Temple and Schur bounds for Fe₃Cu₂ as a triangular bipyramid

Sites 1, 3 are Cu²⁺ (s = 1/2); sites 2, 4, 5 are Fe³⁺ (s = 5/2). H = Σ J Sᵢ·Sⱼ over 9 bonds (model values, cm⁻¹):
J = 60 on 1–4, 1–5, 3–5
J = 40 on 1–2, 2–3, 3–4
J = 30 on 1–3
J = 10 on 2–4, 2–5
Bound E(S), the lowest energy of total spin S, and find the ground state's spin.

Bounds are rounded outwards (lower ones down, upper ones up), and the squared elements w and the terms of Schur's sum are rounded up. Errors and differences come from the printed numbers.

With S(…) summing spins, H is H₀ = 10 S₂·S(4,5) + 60 S₁·S(2,4,5) + 40 S(1,2,4,5)·S₃ plus V = −20 S₁·S₂ − 10 S₁·S₃ + 20 S₃·S₅. If S(4,5), S(2,4,5) and S(1,2,4,5) have spins a, b and c, H₀ has Kambe's levels ε = −5 a(a+1) − 25 b(b+1) + 10 c(c+1) + 20 S(S+1) − 81.25. Piece by piece,
  −20 S₁·S₂ ≥ −20×(1/2)×(5/2) = −25
  −10 S₁·S₃ ≥ −10×(1/2)×(1/2) = −2.5
  20 S₃·S₅ ≥ −20×(1/2)×(5/2 + 1) = −35
So V ≥ −25 − 2.5 − 35 = −62.5.

By Weyl, a sector's nth level is at least its nth ε − 62.5; ρ is this bound for n = 2. Its first Kambe state has ⟨H⟩ = η ≥ E, where each bond of V adds J × projection factors × the dot product of the groups it joins. V's squared elements w to other states follow from 6j symbols, and only nonzero ones are listed. Temple gives E ≥ η − Σw/(ρ − η) if η < ρ. The Schur complement gives E ≥ L if L < ρ and Σ w/(ε − 62.5 − L) ≤ η − L.

S = 3/2, 16 multiplets: (a, b, c) = (5, 5/2, 2) at ε = −315, (4, 5/2, 2) at −265, (3, 5/2, 2) at −225, (2, 5/2, 2) at −195, …
  η = −315 − 20×(−5/7)×(−7/4) − 10×(−1/6)×(−3/2) + 20×(−3/2) = −372.5, and ρ = −327.5.
  To (4, 5/2, 2) at −265: w = 20²×11/144 < 30.56
  To (4, 3/2, 1) at −180: w = 20²×55/96 < 229.2
  To (4, 3/2, 2) at −140: w = 20²×11/288 < 15.28
  Temple: E ≥ −372.5 − 275.04/45 ≥ −378.62, worse than Weyl's −377.5.
  Schur: L = −374.97 works, as 30.56/47.47 + 229.2/132.47 + 15.28/172.47 ≤ 0.644 + 1.731 + 0.089 = 2.464 ≤ 2.47.

S = 5/2, 21 multiplets: (a, b, c) = (5, 7/2, 3) at ε = −330, (4, 7/2, 3) at −280, (3, 7/2, 3) at −240, (5, 5/2, 2) at −215, …
  η = −330 − 20×(−11/63)×(−9/4) − 10×(−1/8)×(−2) + 20×(37/56)×(−2) = −5135/14, between −366.7858 and −366.7857, and ρ = −342.5.
  To (4, 7/2, 3) at −280: w = 20²×4/49 < 32.654
  To (5, 5/2, 2) at −215: w = 20²×25/56 < 178.58
  To (4, 5/2, 2) at −165: w = 20²×275/504 < 218.26
  To (5, 5/2, 3) at −155: w = (−12×20 + 20)²×5/392 < 617.35
  To (4, 5/2, 3) at −105: w = 20²×55/3528 < 6.2359
  Temple: E ≥ −366.7858 − 1053.0799/24.2857 ≥ −410.15, worse than Weyl's −392.5.
  Schur: L = −375.05 works, as 32.654/32.55 + 178.58/97.55 + 218.26/147.55 + 617.35/157.55 + 6.2359/207.55 ≤ 1.0032 + 1.8307 + 1.4793 + 3.9185 + 0.0301 = 8.2618 ≤ 8.2642.

S = 7/2, 20 multiplets: (a, b, c) = (5, 9/2, 4) at ε = −335, (4, 9/2, 4) at −285, (3, 9/2, 4) at −245, (2, 9/2, 4) at −215, …
  η = −335 − 20×(7/99)×(−11/4) − 10×(−1/10)×(−5/2) + 20×(23/45)×(−5/2) = −2155/6, between −359.1667 and −359.1666, and ρ = −347.5.
  To (4, 9/2, 4) at −285: w = 20²×91/1296 < 28.087
  To (5, 7/2, 3) at −190: w = 20²×637/1152 < 221.19
  To (4, 7/2, 3) at −140: w = 20²×637/1152 < 221.19
  To (5, 7/2, 4) at −110: w = (−16×20 + 20)²×91/10368 < 789.94
  To (4, 7/2, 4) at −60: w = 20²×91/10368 < 3.5109
  Temple: E ≥ −359.1667 − 1263.9179/11.6666 ≥ −467.51, worse than Weyl's −397.5.
  Schur: L = −367.86 works, as 28.087/20.36 + 221.19/115.36 + 221.19/165.36 + 789.94/195.36 + 3.5109/245.36 ≤ 1.3796 + 1.9174 + 1.3377 + 4.0436 + 0.0144 = 8.6927 ≤ 8.6933.

S = 9/2, 16 multiplets: (a, b, c) = (5, 11/2, 5) at ε = −330, (4, 11/2, 5) at −280, (3, 11/2, 5) at −240, (5, 9/2, 4) at −155, …
  η = −330 − 20×(29/143)×(−13/4) − 10×(−1/12)×(−3) + 20×(19/44)×(−3) = −7595/22, between −345.2273 and −345.2272, and ρ = −342.5.
  To (4, 11/2, 5) at −280: w = 20²×56/1089 < 20.57
  To (5, 9/2, 4) at −155: w = 20²×567/1100 < 206.19
  To (4, 9/2, 4) at −105: w = 20²×637/1100 < 231.64
  To (5, 9/2, 5) at −55: w = (−20×20 + 20)²×63/12100 < 751.84
  To (4, 9/2, 5) at −5: w = 20²×637/108900 < 2.3398
  Temple: E ≥ −345.2273 − 1212.5798/2.7272 ≥ −789.86, worse than Weyl's −392.5.
  Schur: L = −353.13 works, as 20.57/10.63 + 206.19/135.63 + 231.64/185.63 + 751.84/235.63 + 2.3398/285.63 ≤ 1.9351 + 1.5203 + 1.2479 + 3.1908 + 0.0082 = 7.9023 ≤ 7.9027.

Diagonalization certifies −374.07207 ≤ E(3/2) ≤ −374.07206. Errors from that upper end, relative to η − E ≈ −372.5 + 374.07206 = 1.57206, with Schur and Ritz keeping the lowest Kambe states exactly:
  Weyl: ≥ −377.5 (218%)
  Temple: ≥ −378.62 (289%)
  1 state: ≥ −374.97 (57%), ≤ −372.5 (100%)
  2 states: ≥ −374.60 (34%), ≤ −372.88 (76%)
  3 states: ≥ −374.60 (34%), ≤ −372.88 (76%)
  5 states: ≥ −374.102 (1.9%), ≤ −373.994 (5.0%)
  9 states: ≥ −374.07211 (<0.01%), ≤ −374.07193 (<0.01%)
Second-order perturbation theory, −372.5 − 30.56/50 − 229.2/135 − 15.28/175 ≈ −374.90, is too low by 53% of η − E.

For other spins Weyl gives E(11/2) ≥ −377.5 from (5, 13/2, 6), E(13/2) ≥ −352.5 from (5, 15/2, 7), E(1/2) ≥ −302.5 from (4, 3/2, 1), and no less for the rest. Schur improves that to E(11/2) ≥ −330.87. That leaves S = 3/2 and 5/2 open. With every sector diagonalized, E(3/2) ≤ −374.07206 and any other spin has E ≥ −372.632, so 3/2 is lowest, by at least 1.44006 cm⁻¹.